Free energy of the spin-½ Heisenberg antiferromagnet on the simple cubic lattice with two types of bond at T = 3

The infinite simple cubic lattice has a site at each integer (x,y,z). Sites that differ by (1,0,0) or (0,1,0) share a bond of type 1, and those that differ by (0,0,1) share a bond of type 2. Each site has Pauli matrices σ = (X, Y, Z), and H is the sum of σᵢ·σⱼ over bonds of type 1 and (1/2) σᵢ·σⱼ over bonds of type 2. Bound f = −T ln tr e^(−H/T) per site.

Bounds are rounded outwards (lower ones down, upper ones up). Gaps and their scale Δ come from the printed numbers, and Δ is rounded up.

Cover the lattice with copies of a tile of N sites. The product of their Gibbs states gives Nf ≤ −T ln tr e^(−H_tile/T) + ⟨cut bonds⟩ (Gibbs–Bogoliubov).

The tile 1 = (0,0,0), 2 = (0,1,0), repeated by (1,0,0), (0,2,0) and (0,0,1), has these levels.
total spin 0: −3
total spin 1: 1
The trace is e^(1) + 3e^(−1/3) ≈ 4.8679, and the cut bonds average zero, so f ≤ −2.3739.

The tile 1 = (0,−1,0), 2 = (0,0,0), 3 = (0,1,0), repeated by (1,0,0), (0,3,0) and (0,0,1), has these levels.
total spin 1/2: −4, 0
total spin 3/2: 2
The trace is 2e^(4/3) + 2 + 4e^(−2/3) ≈ 11.641, so f ≤ −2.4545.

The tile 1 = (−1,−1,0), 2 = (0,−1,0), 3 = (−1,0,0), 4 = (0,0,0), repeated by (2,0,0), (0,2,0) and (0,0,1), has these levels.
total spin 0: −8, 0
total spin 1: −4, 0 (×2)
total spin 2: 4
The trace is e^(8/3) + 3e^(4/3) + 7 + 5e^(−4/3) ≈ 34.09, so f ≤ −2.6467.

The tile 1 = (0,−1,0), 2 = (1,−1,0), 3 = (0,0,0), 4 = (1,0,0), 5 = (0,1,0), 6 = (1,1,0), repeated by (2,0,0), (0,3,0) and (0,0,1), has these levels.
total spin 0: the characteristic polynomial has the factor E³ + 15E² + 27E − 51, and the levels are −12.518, −5, −3.611, −1, 1.128
total spin 1: the characteristic polynomial has the factor E⁴ + 10E³ − 8E² − 138E + 7, and the levels are −9.241, −2 − √17, −5, −4.296, −3, 0.051, 1, −2 + √17, 3.486
total spin 2: −3, 1 (×2), 3, 5
total spin 3: 7
With them unrounded, the trace is e^(4.17) + 3e^(3.08) + 3e^(2.04) + 4e^(5/3) + 3e^(1.43) + … ≈ 232.3, so f ≤ −2.7240.

These are the bounds from the tiles found to keep the most squared coupling, with times that leave out that search.
N | bonds kept | f ≤ | time
2 | 1 of 6 | −2.3739 | <0.01 s
3 | 2 of 9 | −2.4545 | <0.01 s
4 | 4 of 12 | −2.6467 | <0.01 s
6 | 7 of 18 | −2.7240 | <0.01 s
8 | 10 of 24 | −2.7635 | 0.01 s
9 | 12 of 27 | −2.8009 | 0.04 s
11 | 15 of 33 | −2.8125 | 0.3 s
12 | 17 of 36 | −2.8402 | 1 s

Now order the sites by z, then y, then x. Give each a shield, a few earlier sites, and let h be its bonds to earlier sites. By strong subadditivity, f is at least the mean over sites of ⟨h⟩ − T[S(site and shield) − S(shield)]. Each term alone is at least −T ln λmax(R), where R is e^(−h/T) traced over the site.
(0,0,0) has the earlier neighbours (−1,0,0), (0,−1,0), (0,0,−1), and R has eigenvalues 2.094 (×2), 2.723 (×2), 3.641 (×4). Its shield then grows by (1,−1,0), (0,1,−1), (1,0,−1).
So −3 ln(3.641) gives f ≥ −3.88. The Markov entropy decomposition instead minimizes that mean over density matrices that agree wherever their images under H's symmetries overlap, with shields grown to k sites. Its gap to the best tiling's f ≤ −2.8402 is given relative to Δ = 1.46, the most that the best lower bound lets f lie below −T ln 2.
k | unknown averages | f ≥ | gap/Δ | time
3 | 7 | −3.8376 | 68% | 0.07 s
4 | 25 | −3.6727 | 57% | 0.1 s
5 | 98 | −3.5838 | 51% | 0.8 s
6 | 311 | −3.5316 | 47% | 5 s

These are some uncertified averages in the density matrices that attain those bounds, with a dash where none of them holds the sites.
average | k = 3 | k = 4 | k = 6
⟨XX⟩ on (0,0,0), (1,0,0) | −0.447 | −0.429 | −0.424
⟨XX⟩ on (0,0,0), (0,0,1) | −0.360 | −0.359 | −0.284
⟨ZZ⟩ on (0,0,0), (1,−1,0) | 0.333 | 0.271 | 0.260
⟨ZZ⟩ on (−1,0,0), (0,0,−1) | 0.324 | 0.311 | 0.229
⟨ZZ⟩ on (−1,0,0), (1,−1,0) | – | −0.396 | −0.364
⟨ZZ⟩ on (0,0,−1), (1,−1,0) | – | −0.528 | −0.284

With translations as the only lattice symmetry, k = 5 gives −3.6129. For comparison, the high-temperature series −T ln 2 − (27/8)T⁻¹ − (17/8)T⁻² + (261/64)T⁻³ is no bound. It is set beside the bounds on f here.
T | k = 5 ≥ | tiles ≤ | series
12 | −8.622 | −8.503 | −8.611
6 | −4.833 | −4.541 | −4.762
3 | −3.584 | −2.840 | −3.290
3/2 | −3.608 | −2.330 | −3.026
3/4 | −3.845 | −2.241 | 0.869